A particle in a convex hexagon

The vertices are A(0, 0), B(2, 0), C(5, 2), D(4, 4), E(2, 4) and F(0, 3). Bound the lowest eigenvalue λ of the continuum −∇² with hard walls.

Bounds are rounded outwards (lower ones down, upper ones up), and mean energies are rounded up. Gaps and errors come from the printed bounds.

Each side has a linear function d that vanishes on it, and a point's distance from it is d/|∇d|.

side | function | length | value at (2, 2) | length/distance
AB | d₁ = y | 2 | 2 | 1
BC | d₂ = 3y + 4 − 2x | √13 | 6 | 13/6
CD | d₃ = 12 − 2x − y | √5 | 6 | 5/6
DE | d₄ = 4 − y | 2 | 2 | 1
EF | d₅ = x + 6 − 2y | √5 | 4 | 5/4
FA | d₆ = x | 3 | 2 | 3/2

The area is S = 15, the perimeter P = 15.078, and the last column adds up to Q = 7.7500. As 2d₂ + 3d₅ + d₆ = 26, the inradius is R ≤ 26/(2√13 + 3√5 + 1) ≤ 1.743. With j = 2.4048255… the first zero of J₀, the classical inequalities for convex regions give:

name | inequality | bound
Hersch | λ ≥ (π/2R)² | 0.8121
Makai | λ ≥ (πP/4S)² | 0.6232
Faber–Krahn | λ ≥ πj²/S | 1.211
Pólya–Szegő | λ ≤ j²Q/2S | 1.494
Pólya | λ ≤ (πP/2S)² | 2.494

Next, |∇ψ|² = (6/35)(∂xψ − 2∂yψ)² + (1/40)(∂xψ + 3∂yψ)² + (5/56)(3∂xψ + ∂yψ)². The longest chords in these directions are (8/5)×(1, −2) (between B and (2/5, 16/5)), (4/3)×(1, 3) (between E and (2/3, 0)) and (5/3)×(3, 1) (between C and (0, 1/3)). On a chord t×v, the squared derivative along v costs at least π²/t², so λ ≥ π²(15/224 + 9/640 + 9/280) ≥ 1.116.

Barta's bound is the infimum of −∇²φ/φ for a positive φ. With φ = d₁^0.3 d₂^0.7 d₃^0.8 d₄^0.4 d₅^0.5 d₆^0.8 that ratio is

0.21/d₁² + 2.73/d₂² + 0.8/d₃² + 0.24/d₄² + 1.25/d₅² + 0.16/d₆² − 1.26/(d₁d₂) + 0.48/(d₁d₃) + 0.24/(d₁d₄) + 0.6/(d₁d₅) − 1.12/(d₂d₃) + 1.68/(d₂d₄) + 5.6/(d₂d₅) + 2.24/(d₂d₆) − 0.64/(d₃d₄) + 2.56/(d₃d₆) − 0.8/(d₄d₅) − 0.8/(d₅d₆).

Exact Bernstein coefficients on 17 triangles show it to be at least 0.862. At (2.1, 2.4), where d = (2.4, 7, 5.4, 1.6, 3.3, 2.1), it is 0.8646. This bound is below Faber–Krahn's.

Crouzeix–Raviart elements prove λ₂ ≥ 2.73, so Temple's bound is mean − variance/(2.73 − mean). The trial states are d₁d₂d₃d₄d₅d₆ times a polynomial. The mean energy and variance below belong to the polynomial that is best for Temple, and Rayleigh's upper bound has its own.

degree | terms | mean | variance | Temple | Rayleigh | gap/Rayleigh | time
0 | 1 | 1.452 | 0.871 | 0.770 | 1.452 | 47% | 5 ms
1 | 3 | 1.445 | 0.825 | 0.802 | 1.419 | 43% | 6 ms
2 | 6 | 1.3941 | 0.715 | 0.858 | 1.368 | 37% | 8 ms
4 | 15 | 1.386 | 0.525 | 0.995 | 1.354 | 27% | 10 ms
6 | 28 | 1.376 | 0.404 | 1.077 | 1.350 | 20% | 20 ms
8 | 45 | 1.370 | 0.339 | 1.120 | 1.3483 | 17% | 40 ms

Lehmann–Goerisch with 766 quintic finite-element functions gives 1.347036 ≤ λ ≤ 1.347037. Measured from the latter, Temple's error at degree 8 is about 180 times Rayleigh's. At E, with 153.4°, ψ grows as r^1.17, but these polynomials as r².